Two-photon Rabi model with a Kerr term: can a converged truncation be trusted?

A doublet (σz = ±1, σ₊ = σ₋† = |↑⟩⟨↓|) couples to an untruncated oscillator a. In units of a's quantum,
H = a†a + 10σz + 0.0001a†²a² + 0.45(a² + a†²)(σ₊ + σ₋).
Among the states that H connects to |0,↓⟩ (no quanta), the lowest level seems to settle when a few are kept. Is that plateau the sector's ground energy?

Bounds are rounded outwards (lower ones down, upper ones up). Gaps and percentages come from the printed numbers, and the percentage for the plateau is rounded up.

a²σ₊ annihilates |0,↓⟩, and a†²σ₊ and a†²σ₋ alternately generate |0,↓⟩, |2,↑⟩, |4,↓⟩, |6,↑⟩, |8,↓⟩, …. In this chain d(n) = ⟨n|H|n⟩ and β(n) = ⟨n−1|H|n⟩², counting sites from 0.
|4j,↓⟩: d(2j) = 4j − 10 + 0.0001(4j)(4j−1) = 0.0016j² + 3.9996j − 10, β(2j) = 0.2025(4j)(4j−1).
|4j+2,↑⟩: d(2j+1) = (4j+2) + 10 + 0.0001(4j+2)(4j+1) = 0.0016j² + 4.0012j + 12.0002, β(2j+1) = 0.2025(4j+2)(4j+1).
Thus d = −10, 12.0002, −5.9988, 16.003, −1.9944, 20.009, 2.0132, 24.0182, … and β = 0, 0.405, 2.43, 6.075, 11.34, 18.225, 26.73, 36.855, ….

Cut after sites 1, 2, 3, 4, 6 and 8, the chain gives the upper bounds −10.01839354, −10.01891228, −10.01894522, −10.01894723, −10.01894743 and −10.01894743.

Further along, a flat wave of alternating sign has about this energy:
n | (d(n) + d(n+1))/2 | β(n+1) | β(n+2) | mean d minus both √β
2 | 5.0021 | 6.075 | 11.34 | −0.830
4 | 9.0073 | 18.225 | 26.73 | −0.432
10 | 21.0421 | 93.555 | 111.78 | 0.797
20 | 41.1641 | 348.705 | 383.13 | 2.92
40 | 81.6481 | 1345.005 | 1411.83 | 7.40
100 | 205.0201 | 8221.905 | 8385.93 | 22.8
200 | 417.0401 | 32643.405 | 32969.43 | 54.8
400 | 865.0801 | 130086.405 | 130736.43 | 143

For any weight q > 0, a link can lower the energy by at most qψ(n)² + (β/q)ψ(n−1)², by a completed square. So H ≥ diag R, with R(n) = d(n) − q(n) − β(n+1)/q(n+1) and q(0) = 0. The weights q(2j) = 0.6(4j) and q(2j+1) = 0.75(4j+2) give
R(2j) = 0.0016j² + 3.9996j − 10 − 0.6(4j) − 0.27(4j+1) = 0.0016j² + 0.5196j − 10.27,
R(2j+1) = 0.0016j² + 4.0012j + 12.0002 − 0.75(4j+2) − 0.3375(4j+3) = 0.0016j² − 0.3488j + 9.4877.
So the lowest energy is E ≥ R(0) = −10.27.

Now keep up to 6 sites exact. For the tail, q(2j) = 0.625(4j) and q(2j+1) = 0.75(4j+2) give
R(2j) = 0.0016j² + 3.9996j − 10 − 0.625(4j) − 0.27(4j+1) = 0.0016j² + 0.4196j − 10.27,
R(2j+1) = 0.0016j² + 4.0012j + 12.0002 − 0.75(4j+2) − 0.324(4j+3) = 0.0016j² − 0.2948j + 9.5282.
Beyond site 5, R(n) ≥ R(6) = −8.9968 ≥ x = −10.01896, so there the pivots of H − x, eliminated inwards by p(n) = d(n) − x − β(n+1)/p(n+1), are at least q(n). From q(6) = 7.5, rounding down:
p(5): 30.02796 − 26.73/7.5 → 26.46396
p(4): 8.02456 − 18.225/26.46396 → 7.33588
p(3): 26.02196 − 11.34/7.33588 → 24.47613
p(2): 4.02016 − 6.075/24.47613 → 3.77195
p(1): 22.01916 − 2.43/3.77195 → 21.37493
p(0): 0.01896 − 0.405/21.37493 → 0.00001
All are positive, so E ≥ −10.01896. Each row below is a separate certificate, whose pivots keep more digits than the worked ones. With S = d(0) − E ≈ 0.0189:
last site kept | lower (pivots) | upper (chain cut there) | gap/S | time
1 | −10.01925 | −10.01839 | 0.046 | 4 ms
2 | −10.01919 | −10.01891 | 0.015 | 3 ms
3 | −10.0189486 | −10.0189452 | 1.8e-4 | 4 ms
4 | −10.01894820 | −10.01894723 | 5.1e-5 | 4 ms
5 | −10.018947442 | −10.018947415 | 1.4e-6 | 4 ms

So the plateau is the lowest level, to within 0.00007% of S. The last trial state peaks on site 0, |0,↓⟩, with ⟨a†a⟩ ≈ 0.00239 and ⟨σz⟩ ≈ −0.998 (uncertified). The first bound is short by 1328% of S.